Bounds on ground-state correlations in the ionic Hubbard model on the square lattice with flux π at n = 7/8

Spin-½ electrons move on an infinite two-dimensional lattice with sites A, B, C and D in each cell. Each cell's bonds, with the far end's cell offset in brackets, are A–B, A–C, C–D, B–A(1,0), D–C(1,0), C–A(0,1), with t = 1; B–D, D–B(0,1), with t = −1. Each site has four bonds.

  H = −Σ_bonds t T_ij + Σ_sites [U d_i + ε n_i],

with T_ij = Σ_σ (c†_iσ c_jσ + h.c.), n_i = n_i↑ + n_i↓ and d_i = n_i↑ n_i↓. Here U = 4; ε = 3 on A and D; ε = −3 on B and C. There are n = 7/8 electrons per site, or 7/2 per cell, and e is the ground-state energy per site. What can be proved about ⟨d(A00)⟩ and ⟨n(A00)⟩ and about other local means, in any ground state averaged over the translations and point symmetries of H? Sites are named by position, so B10 is site B of cell (1,0).

Bounds and proved ranges are rounded outwards (lower ends down, upper ends up). Percentages and ratios come from the printed numbers.

Averaging also over spin rotations changes none of the means bounded here. The state's expectation values (moments) have the given density, and obey four more kinds of constraint. Minimizing and maximizing a mean over all symmetric moments that do so is a semidefinite program, whose dual certifies the range. Symmetries may change signs of c, so within a type a hopping on a bond of opposite t counts with a minus sign.

Positivity: ⟨O†O⟩ ≥ 0 for every O on one bond, and for all linear combinations of the following. Operators are taken from windows: those of radius 0 to 3, counted in bonds, around the sites A00 B00 hold 2, 8, 18 and 32 sites. The largest supplies c_i; b_i. That of radius 1 supplies S_i; {n_i, n_i²}; c_i c_i; c†_i c_j; c_i c_j; ñ_i c_j; S_i c_j; c†_i c_j c_j; S_i S_j. Here a pair i, j is a bond; ñ_i = n_i − 1; b_iσ = (2n_i,−σ − 1)c_iσ; S is the spin. Adjoints and all spin components are included. These involve 802 moments and give e ≥ −2.1105.

Energy: a ground state lies below every trial state. Uncorrelated sites, filled at random so as to minimize just the on-site terms, have energy −1.125. A Hartree–Fock state (local spins up to 0.14, a net spin of 0.06 per site) gives e ≤ −2.0225. Separate strips holding 7/8 of the bonds, in matrix-product states of bond dimension 50, give e ≤ −1.9452. So the moments' energy is held below −2.0225.

Stationarity: ⟨[H, O]⟩ = 0 for every number-conserving O. A search among O of low degree gave 31 independent equations with no new moments, raising the bound to −2.1089. Examples follow. We write P_ij = c†_i↑ c†_i↓ c_j↓ c_j↑ + h.c., X_ij = Σ_σ (c†_iσ c_jσ + h.c.) n_i,−σ, Y_ij = Σ_σ (c†_iσ c_jσ + h.c.)(n_i,−σ − n_j,−σ)², S_ij = ½ c†_i σ c_j + h.c. (σ being the Pauli matrices) and R_kij = c†_k↑ c†_k↓ (c_i↓ c_j↑ + c_j↓ c_i↑) + h.c.
O = Σ_σ n_i,−σ c†_iσ c_jσ − h.c., with i = A10, j = B10, gives after merging equivalent terms
  4⟨d(A10)⟩ − ⟨n(A10) n(B10)⟩ + 4⟨S(A10)·S(B10)⟩ + 2⟨P(A10,B10)⟩ + 8⟨X(A10,B10)⟩ − 2⟨X(B10,A10)⟩ + 2⟨Y(A10,B10)⟩ + ⟨X(A10,A20)⟩ − ⟨n(A10) T(B10,C10)⟩ + 4⟨S(A10)·S(B10,C10)⟩ + 2⟨R(A10,B10,C10)⟩ − 0.5⟨n(A10) T(B00,B10)⟩ + 2⟨S(A10)·S(B00,B10)⟩ + ⟨R(A10,B00,B10)⟩ = 0.
Without stationarity, the moments found at the lowest and highest ⟨d(A00)⟩ make it −1.12 and 1.07.
O = Σ_σ c†_iσ c_jσ − h.c., with i = B10, j = A10, gives after merging equivalent terms
  −2⟨n(A10)⟩ + 2⟨n(B10)⟩ − 6⟨T(A10,B10)⟩ − 4⟨X(A10,B10)⟩ + 4⟨X(B10,A10)⟩ − ⟨T(A10,A20)⟩ + ⟨T(B00,B10)⟩ = 0.
Without stationarity, the moments found at the lowest and highest ⟨d(A00)⟩ make it 0.68 and −1.11.
O = Σ_σ n_i,−σ c†_iσ c_jσ − h.c., with i = B10, j = A10, gives after merging equivalent terms
  4⟨d(B10)⟩ − ⟨n(A10) n(B10)⟩ + 4⟨S(A10)·S(B10)⟩ + 2⟨P(A10,B10)⟩ − 2⟨X(A10,B10)⟩ − 4⟨X(B10,A10)⟩ + 2⟨Y(A10,B10)⟩ + ⟨X(B00,B10)⟩ + ⟨n(B10) T(A10,D10)⟩ − 4⟨S(B10)·S(A10,D10)⟩ − 2⟨R(B10,A10,D10)⟩ − 0.5⟨n(B10) T(A10,A20)⟩ + 2⟨S(B10)·S(A10,A20)⟩ + ⟨R(B10,A10,A20)⟩ = 0.
Without stationarity, the moments found at the lowest and highest ⟨d(A00)⟩ make it 0.16 and −0.67.

Stability: the state is a ground state of H − μN for some chemical potential μ, so ⟨O†[H − μN, O]⟩ ≥ 0. This is imposed for linear combinations of one-site operators from the window of radius 1. Since μ is unknown, they have to conserve N. For Hermitian O it is the sum rule ⟨[O, [H, O]]⟩ ≥ 0:
  O = d(A00) gives 4⟨X(A00,B00)⟩ ≥ 0;
  O = n(A00) gives 4⟨T(A00,B00)⟩ ≥ 0.

The table has the proved ranges as constraints are added, and then as some are weakened again.
constraints | ⟨d(A00)⟩ | ⟨n(A00)⟩ | seconds
single bonds and energy | 0.0000 to 0.3208 | 0.032 to 1.093 | <0.1
positivity and energy | 0.0000 to 0.0555 | 0.182 to 0.504 | 6
+ stationarity | 0.0073 to 0.0309 | 0.287 to 0.373 | 7
+ stability | 0.0073 to 0.0309 | 0.287 to 0.373 | 8
no energy ceiling | 0.0000 to 0.5244 | 0.264 to 1.242 | 6
no energy ceiling and no stability | 0.0000 to 0.8121 | 0.264 to 1.690 | 6
For ⟨d(A00)⟩, stationarity narrows the range by 57%. With no ceiling it is 22 times as wide, and there stability cuts 35% of the range. For ⟨n(A00)⟩, stationarity narrows the range by 73%. With no ceiling it is 11 times as wide, and there stability cuts 31% of the range.

With all constraints, the proved ranges are these, beside uncertified values.
mean | bonds apart | proved range | best trial state
⟨n(A00)⟩ | 0 | 0.287 to 0.373 | 0.287
⟨n(B00)⟩ | 0 | 1.377 to 1.463 | 1.463
⟨d(A00)⟩ | 0 | 0.0073 to 0.0309 | 0.0203
⟨d(B00)⟩ | 0 | 0.410 to 0.506 | 0.515
⟨T(A00,B00)⟩ | 1 | 0.636 to 0.712 | 0.664
⟨T(B00,B10)⟩ | 2 | −0.083 to 0.420 | 0.197
⟨T(A00,A10)⟩ | 2 | 0.009 to 0.222 | 0.132
⟨S(A00)·S(B00)⟩ | 1 | −0.113 to −0.018 | −0.044
⟨S(A00)·S(D00)⟩ | 2 | −0.097 to 0.096 | 0.0003
⟨S(B00)·S(C00)⟩ | 2 | −0.255 to 0.250 | 0.020
⟨S(A00)·S(A10)⟩ | 2 | −0.123 to 0.124 | −0.001
⟨n(A00) n(B00)⟩ | 1 | 0.332 to 0.492 | 0.365
⟨n(B00) n(C00)⟩ | 2 | 1.779 to 2.284 | 2.141
⟨n(B00) n(B10)⟩ | 2 | 1.740 to 2.317 | 2.125
⟨n(A00) n(A10)⟩ | 2 | 0.000 to 0.251 | 0.080
⟨n(A00) n(D00)⟩ | 2 | 0.005 to 0.222 | 0.082

The sign of the spin correlation is antiferromagnetic for ⟨S(A00)·S(B00)⟩, and left open for ⟨S(A00)·S(D00)⟩, ⟨S(B00)·S(C00)⟩ and ⟨S(A00)·S(A10)⟩. The ranges prove, for instance, ⟨n(B00)⟩ > ⟨n(A00)⟩, ⟨d(B00)⟩ > ⟨d(A00)⟩, ⟨n(B00) n(C00)⟩ > ⟨n(A00) n(A10)⟩ and ⟨n(B00) n(C00)⟩ > ⟨n(A00) n(D00)⟩. The best trial state, which need not be stationary or stable, lies outside the range for ⟨d(B00)⟩. The energy itself is known to 9.6% of the 0.8975 gained over the uncorrelated sites: −2.1089 ≤ e ≤ −2.0225.